Five neutrons in the 0i13/2 shell with a schematic force: bounds on the lowest I = 17/2 level

Five neutrons occupy one j = 13/2 orbit, a finite basis of 14 states. In MeV,
H = n₀ − 2 n₂ + n₄ − 3 n₆ + n₈ − n₁₀ + n₁₂,
where n_J counts the pairs of angular momentum J = 0, 2, …, 12. Bound E, the lowest of the eight levels with total spin I = 17/2.

After allowing for any numerical error, bounds are rounded outwards (lower ones down, upper ones up), and the certificate's collected terms down. Gaps and percentages come from the printed numbers.

⟨H⟩ depends only on the mean n_J ≥ 0, so minimizing it under any conditions that every state obeys bounds E from below. There are 5·4/2 = 10 pairs, so E ≥ 10·(−3) = −30. Written as a sum over pairs, I² fixes X = 6 n₂ + 20 n₄ + 42 n₆ + 72 n₈ + 110 n₁₀ + 156 n₁₂ at I(I + 1) + 5·3·j(j + 1) = 323/4 + 2925/4 = 812. These sum rules give −18.48, at n₆ = 72/17 and n₁₀ = 98/17.

The square of the rank-k multipole operator (k = 2, …, 13) can't be negative. Recoupled into pairs, it is G_k = 5 + 2 Σ R_k(J) n_J ≥ 0, with R_k(J) = −14{13/2 13/2 J; 13/2 13/2 k} (a 6j symbol). With v particles unpaired (the seniority), the quasi-spin Casimir gives n₀ = (5 − v)(11 − v)/28. The levels divide into 2 with v = 3 and 6 with v = 5, so n₀ ≤ 4/7.

Of these 13 inequalities the minimum violates two. Each step imposes the violated one that raises the bound most. Bounds come from the unrounded minima.
1. G₇ = 5 − (1385670 n₀ − 330429 n₂ − 177745 n₄ + 409149 n₆ − 465201 n₈ + 488675 n₁₀ + 155727 n₁₂)/692835 is −1.57 there. Imposing G₇ ≥ 0 gives E ≥ −16.66, at n₆ ≈ 6.134, n₁₀ ≈ 1.058 and n₁₂ ≈ 2.807. In its place, G₂ (which was −0.74) would give −18.19.
2. G₄ = 5 + (7956 n₀ + 3519 n₂ − 2263 n₄ − 3006 n₆ + 1494 n₈ + 2349 n₁₀ − 3861 n₁₂)/3978 is −1.7 there. Imposing G₄ ≥ 0 gives E ≥ −16.43, at n₂ ≈ 0.2548, n₆ ≈ 5.434, n₁₀ ≈ 1.964 and n₁₂ ≈ 2.348. In its place, G₁₁ (which was −0.080) would give −16.63.
Now all 13 hold. For a certificate, subtract the conditions with rounded multipliers, collect terms, and give all 10 pairs the lowest coefficient:
H ≥ H − 1.739 G₇ − 0.131 G₄ − 0.02975 (X − 812)
≥ 14.8070 + 4.2160 n₀ − 3.1238 n₂ + 0.0333 n₄ − 3.1236 n₆ − 2.3589 n₈ − 3.1233 n₁₀ − 3.1230 n₁₂
≥ 14.8070 − 10·3.1238 ≥ −16.44. The unrounded certificate, which isn't printed, proves the stronger −16.43.
Leaving out one group at a time, the linear program falls to −18.19 without the odd-rank G_k and to −16.63 without the even-rank G_k, and can spare seniority.

Trial states in this sector bound E from above. One of greatest G₂, with n_J ≈ 0.44, 0.88, 1.93, 1.28, 1.01, 1.18, 3.28, gives E ≤ −0.13. The best I = 17/2 vector in 58 determinants (20 ms), with n_J ≈ 0.01, 1.00, 0.70, 2.56, 0.98, 2.79, 1.97, gives E ≤ −8.82. The best vector's excess of 7.62 MeV over −16.44 comes from the certificate's terms (multiplier times value in the unrounded state), led by 1.739·2.37 for G₇ (54%), 3.1571·0.698 for n₄ (29%), 0.7649·0.976 for n₈ (10%) and 0.131·3.67 for G₄ (6%).

For O of the form a†a†a† (T1) or a†a†a (T2), the three-body terms of O†O + OO† ≥ 0 cancel, which leaves 34 matrix conditions on the n_J, of size ≤ 7. Step 2 violates twelve, above all T2 at rank 11/2. That one implies −15 n₀ + 209 n₂ + 26 n₄ − 54 n₆ + 89 n₈ + 38 n₁₀ − 23 n₁₂ ≥ 0, where step 2 has −220, and this cut alone gives −16.07. With all 34, a minimum (uncertified) has n_J ≈ 0.00, 1.48, 0.00, 3.82, 0.20, 1.60, 2.90.
conditions | E ≥ | gap | time
sum rules | −18.48 | 141% | <1 ms
linear program | −16.43 | 111% | 1 ms
+ T1 | −16.42 | 111% | 20 ms
+ T2 | −12.92 | 60% | 60 ms
Gaps to the upper bound are shares of the 6.84 MeV of binding below −1.98, the mean energy of all states. So −12.92 ≤ E ≤ −8.82 MeV, with the lower bound from the T2 row, whose own certificate isn't printed.

Nearby spins have these numbers of levels, two lower bounds and upper bound.
I | levels | linear program | + T1, T2 | E ≤
9/2 | 7 | −18.10 | −14.36 | −10.30
11/2 | 7 | −17.77 | −14.10 | −8.18
13/2 | 8 | −17.38 | −13.78 | −10.34
15/2 | 8 | −16.94 | −13.41 | −11.06
17/2 | 8 | −16.43 | −12.92 | −8.82
19/2 | 7 | −15.87 | −12.30 | −8.93
21/2 | 8 | −15.24 | −11.60 | −7.41
23/2 | 6 | −14.56 | −10.84 | −7.71
The ground state lies at or below −11.06. Run on all 22 possible spins, listed or not, the linear program leaves I ≤ 31/2 for it, the least bound among the rest being −10.13 at I = 33/2. Adding T1 and T2 leaves I ≤ 21/2, the least bound among the rest being −10.84 at I = 23/2.